Is there a complete gap above band 4 of a body-centred tetragonal lattice with space group I4̄2d?

An atom in the infinite continuum has H = −∇² + V with

V = 2.5 [cos(2x + y) cos z − cos(2x − y) sin z + cos(x + 2y) sin z + cos(x − 2y) cos z].

The coordinates are the phases bᵢ·r of the conventional cell's reciprocal basis, so ∇² = ∂x² + ∂y² + 0.75∂z², with energies in units of ħ²b₁²/2m. Reciprocal vectors G = (h, j, l) have integer entries with h + j + l even, and |G|² = h² + j² + 0.75l². Bound Δ = min E₅(k) − max E₄(k), over the whole Brillouin zone of the primitive cell.

Bounds are rounded outwards (lower ones down, upper ones up), and squared distances are rounded up. Percentages and bounds on Δ come from the printed numbers, unless marked “before rounding” or “by slope”.

Term by term V ≥ −(2.5×4) = −10, and subdividing the cell proves V ≥ v = −6.23. Treated as separate oscillators (uncertified), the wells give Δ ≈ 0.64.

well at (in units of π) | per primitive cell | V | curvatures κ | quanta √(2κ) | lowest level
(0.20, 1/2, 1/4) | 4 | −6.22 | 2.93, 16.4, 16.5 | 2.42, 5.73, 5.74 | 0.73
(0, 0, 1) | 2 | −5.00 | 3.75, 12.5, 12.5 | 2.74, 5.00, 5.00 | 1.37

Symmetry and time reversal leave 1/16 of the zone, a polyhedron with corners Γ = (0, 0, 0), (1/2, 1/2, 0), (1/2, 1/2, 1/2), (0, 0, 1), (7/8, 0, 0), (1/8, 0, 1), (7/8, 1/8, 0) and (1/8, 1/8, 1), where |k|² ≤ 25/32. Plane waves up to a cutoff give upper bounds. On the rest H(k) ≥ d(G) = (|G| − |k|max)² − 6.23. If every d exceeds 0.3, subtracting Σ V|G⟩⟨G|V/(d − 0.3) over them (Schur) gives a lower matrix, whose levels below 0.3 are lower bounds at every k. Where a coarse search puts the edges, the two matrices give:

G² up to | waves | least d | E₄ at Γ | E₅ at (0, 0, 1)
5 | 27 | (√5.75 − 0.884)² − 6.23 ≈ −3.9 | ≤ 0.3649, no lower bound | ≤ 0.7501, no lower bound
8 | 63 | (√9.75 − 0.884)² − 6.23 ≈ −1.2 | ≤ 0.0361, no lower bound | ≤ −0.0524, no lower bound
14 | 145 | (√15.75 − 0.884)² − 6.23 ≈ 3.3 | [−0.4004, −0.2530] | [−0.2649, −0.1717]
23.75 | 305 | (√25.75 − 0.884)² − 6.23 ≈ 11.3 | [−0.2902, −0.2846] | [−0.1935, −0.1884]
32 | 471 | (√34 − 0.884)² − 6.23 ≈ 18.2 | [−0.28778, −0.28682] | [−0.19051, −0.19019]

With 471 waves, the symmetry points and corners show that Δ ≤ −0.1901 + 0.2878 = 0.0977:

k | levels for V = 0 | lower bands, roughly | E₄ | E₅
Γ | 0, 7/4 (×8) | −1.050, −0.319, −0.319 | [−0.2878, −0.2868] | [0.1005, 0.1011]
(1/2, 0, 1/2) | 7/16 (×2), 23/16 (×4) | −0.764, −0.687, −0.401 | [−0.3707, −0.3696] | [0.0891, 0.0903]
(1/2, 1/2, 0) | 1/2 (×2), 5/4 (×4) | −0.725, −0.724, −0.337 | [−0.3378, −0.3365] | [0.0401, 0.0408]
(1/2, 1/2, 1/2) | 11/16 (×4), 35/16 (×4) | −0.638, −0.637, −0.532 | [−0.5333, −0.5320] | [0.2241, 0.2254]
(0, 0, 1) | 3/4 (×2), 1 (×4) | −0.527, −0.527, −0.482 | [−0.4826, −0.4818] | [−0.1906, −0.1901]
(7/8, 0, 0) | 0.77 (×3), 1.02 (×2) | −0.590, −0.520, −0.476 | [−0.4523, −0.4504] | [−0.1818, −0.1807]
(7/8, 1/8, 0) | 25/32 (×4), 41/32 (×2) | −0.583, −0.582, −0.445 | [−0.4471, −0.4451] | [−0.1450, −0.1438]

In between, use that H(k) − |k|² is affine in k. Cut the domain into five cells and freeze the four lowest states of each centre. Their top Ritz value is at least E₄ and convex in k, so the corners prove E₄ ≤ 0.1875:

corners | top Ritz value there
Γ, (0, 0, 1), (1/8, 0, 1), (1/8, 1/8, 1) | 0.1046, −0.4234, −0.3880, −0.3558
Γ, (1/2, 1/2, 0), (1/2, 1/2, 1/2), (7/8, 1/8, 0) | 0.1556, −0.2356, −0.2542, −0.0932
Γ, (1/2, 1/2, 1/2), (1/8, 0, 1), (1/8, 1/8, 1) | 0.1441, −0.0754, −0.2549, −0.2653
Γ, (1/2, 1/2, 1/2), (7/8, 0, 0), (1/8, 0, 1) | 0.1503, −0.3106, 0.1665, 0.1217
Γ, (1/2, 1/2, 1/2), (7/8, 0, 0), (7/8, 1/8, 0) | 0.1875, −0.0313, −0.2662, −0.2756

For E₅, cut the domain afresh, and in each cell add to the lower matrix a large multiple of the projector on the centre's four lowest states. That has rank four, so the least eigenvalue μ is still at most E₅. For any point c, μ − |k − c|² is concave in k, so its least value at the corners bounds the whole cell. With rounded entries this gives E₅ ≥ −0.6065:

corners | μ there | c | squared distance to c | least difference
Γ, (0, 0, 1), (1/8, 0, 1), (1/8, 1/8, 1) | −0.0118, −0.2621, −0.2399, −0.2219 | (0, 0, 0.67) | 0.3367, 0.0817, 0.0973, 0.1130 | −0.3485
Γ, (1/2, 1/2, 0), (1/2, 1/2, 1/2), (7/8, 1/8, 0) | 0.0336, −0.0085, 0.0929, −0.1775 | (0.56, 0.08, 0) | 0.3200, 0.1800, 0.3675, 0.1013 | −0.2864
Γ, (1/2, 1/2, 1/2), (1/8, 0, 1), (1/8, 1/8, 1) | −0.0123, 0.1229, −0.2751, −0.2359 | (0.08, 0, 0.67) | 0.3431, 0.4481, 0.0837, 0.0994 | −0.3588
Γ, (1/2, 1/2, 1/2), (7/8, 0, 0), (1/8, 0, 1) | −0.0018, 0.1566, −0.2632, −0.2836 | (0.49, 0, 0.51) | 0.4352, 0.2502, 0.3433, 0.3133 | −0.6065
Γ, (1/2, 1/2, 1/2), (7/8, 0, 0), (7/8, 1/8, 0) | 0.0412, 0.0253, −0.2294, −0.1817 | (0.59, 0.06, 0.06) | 0.3544, 0.3469, 0.0876, 0.0882 | −0.3216

Conversely, E₄ ≥ −0.28778 at Γ and E₅ ≤ −0.2243 at (0, 0, 7/8), found by the bisection below, so Δ ≤ 0.06348. The slack is the distance to that, as a share of its size. Now bisect the worst cell repeatedly, each half keeping its parent's bound if that is better. Here the corner values and distances aren't rounded. For comparison, the last column uses only that √(E + 6.23) has slope at most 1 in k, with at least as many cells.

cells | max E₄ ≤ | min E₅ ≥ | Δ ≥ | slack | time | Δ ≥, by slope
5 + 5 | 0.1875 | −0.6016 | −0.7891 | 1343% | 2.6 s | −6.1133
8 + 8 | 0.1556 | −0.3577 | −0.5133 | 909% | 5.2 s | −5.4425
40 + 40 | −0.1812 | −0.2347 | −0.0535 | 184% | 37 s | −3.0101
200 + 200 | −0.2709 | −0.2253 | 0.0456 | 28% | 180 s | −1.5878
800 + 200 | −0.2861 | −0.2253 | 0.0608 | 4.2% | 260 s | −0.8082

So 0.0608 ≤ Δ ≤ 0.06348, and the gap is complete. Before rounding, the cutoff's uncertainty in the two levels behind the upper bound makes up 53% of this interval. Discarding the cells whose bounds rule them out puts the minimum within 0.08 of (0, 0, 7/8), up to symmetry. The symmetry points and corners alone overestimate Δ by at least −0.1906 + 0.2868 − 0.06348 = 0.03272. The oscillator estimate is about 10 to 11 times the gap.

The same proof at other depths gives:

V scaled by | max E₄ | min E₅ | Δ
0.25 | [1.4741, 1.4763] | [0.8970, 0.8972] | [−0.5793, −0.5769]
0.5 | [0.9939, 0.9977] | [0.6141, 0.6172] | [−0.3836, −0.3767]
0.75 | [0.4007, 0.4112] | [0.2301, 0.2309] | [−0.1811, −0.1698]
1 | [−0.28778, −0.2861] | [−0.2253, −0.2243] | [0.0608, 0.06348]

The gap opens between 0.75 and 1 times this depth.